Quenched free energy of a disordered frustrated Ising chain

Ising spins ± sit on an infinite chain. A step adds a spin, with weight x if it equals the last one, times y if it differs from the one before that. Steps are independently of type A with (x, y) = (1, 3) or B with (x, y) = (4, 6), equally likely. Bound γ = lim ⟨ln Z⟩/N = −βf per step.

Bounds are rounded outwards (lower ones down, upper ones up), as are the least and greatest ratios below. Gaps come from the printed numbers.

The state is the last two spins, equal or not. From the old state (row) to the new (column), the transfer matrices are A = [1 3; 3 1] and B = [4 6; 24 1].

By Jensen, averaging Z itself bounds γ from above: (1/2)A + (1/2)B = [5 9; 27 2]/2 has the characteristic polynomial 4λ² − 14λ − 233 and top eigenvalue (7 + 3√109)/4 ≈ 9.58023, so γ ≤ 2.2598. Multiplying each type's matrix by some c > 0 only adds ⟨ln c⟩ to γ, but can improve this annealed bound (Morita). Annealing shifts the types' frequencies to 0.232 and 0.768, and c = (4, 1) counters that. It gives [8 18; 36 5]/2, with eigenvalue 16, and subtracting (1/2) ln 4 leaves γ ≤ 2.0795. Such weights on runs of 2, 3 and 4 steps give 2.07621, 2.07562 and 2.075445. From below, ln Z is convex in the entries' logarithms, so each entry may be replaced by its geometric mean: [2 4.2426; 8.4853 1] has eigenvalue 7.5208, and γ ≥ 2.0176.

End the product of matrices with the column e = (1, 1), which doesn't change γ. A step M after the k steps W multiplies Z by a weighted mean of the ratios of WMe's components to We's, whatever came earlier. So the mean logarithms of the least and greatest ratio bound γ.
k = 0: Ae = (4, 4): 4; Be = (10, 25): 10 to 25. So (1/2) ln 4 + (1/2) ln 10 ≤ γ ≤ (1/2) ln 4 + (1/2) ln 25, or 1.844 ≤ γ ≤ 2.303.
k = 1: AAe = (16, 16): 4; ABe = (85, 55): 55/4 to 85/4; BAe = (40, 100): 4; BBe = (190, 265): 53/5 to 19. So (1/2) ln 4 + (1/4) ln(55/4) + (1/4) ln(53/5) ≤ γ ≤ (1/2) ln 4 + (1/4) ln(85/4) + (1/4) ln 19, or 1.938 ≤ γ ≤ 2.194.
k = 2: AAAe = (64, 64): 4; AABe = (250, 310): 125/8 to 155/8; ABAe = (340, 220): 4; ABBe = (985, 835): 197/17 to 167/11; BAAe = (160, 400): 4; BABe = (670, 2095): 67/4 to 419/20; BBAe = (760, 1060): 4; BBBe = (2350, 4825): 235/19 to 965/53. So 2.009 ≤ γ ≤ 2.147.
k = 3: AAAAe = (256, 256): 4; AAABe = (1180, 1060): 265/16 to 295/16; AABAe = (1000, 1240): 4; AABBe = (3490, 3790): 379/31 to 349/25; ABAAe = (1360, 880): 4; ABABe = (6955, 4105): 821/44 to 1391/68; ABBAe = (3940, 3340): 4; ABBBe = (16825, 11875): 14.221 to 17.082; BAAAe = (640, 1600): 4; BAABe = (2860, 6310): 631/40 to 143/8; BABAe = (2680, 8380): 4; BABBe = (8950, 24475): 11.682 to 895/67; BBAAe = (3040, 4240): 4; BBABe = (15250, 18175): 17.146 to 1525/76; BBBAe = (9400, 19300): 4; BBBBe = (38350, 61225): 12.689 to 767/47. The unrounded ratios give 2.036 ≤ γ ≤ 2.111.

Gaps are relative to the plain annealed bound's excess over the last row's midpoint, 0.184.
k | sequences | γ ≥ | γ ≤ | gap | time
3 | 16 | 2.036 | 2.111 | 41% | <0.01 s
4 | 32 | 2.056 | 2.097 | 22% | <0.01 s
5 | 64 | 2.064 | 2.086 | 12% | <0.01 s
6 | 128 | 2.069 | 2.082 | 7.1% | <0.01 s
7 | 256 | 2.0721 | 2.0784 | 3.4% | <0.01 s
8 | 512 | 2.0737 | 2.0772 | 1.9% | <0.01 s
10 | 2,048 | 2.07491 | 2.07588 | 0.53% | <0.01 s
12 | 8,192 | 2.07523 | 2.07552 | 0.16% | 0.02 s
14 | 32,768 | 2.075330 | 2.075413 | 0.045% | 0.09 s
16 | 131,072 | 2.075358 | 2.075382 | 0.013% | 0.3 s
18 | 524,288 | 2.0753661 | 2.0753730 | 0.0038% | 2 s

The periodic chain AB = [76 9; 36 19] grows at 2.1985 per step, above γ. Long pure stretches, with eigenvalues 4 and (5 + 3√65)/2, give 2.0334, below γ.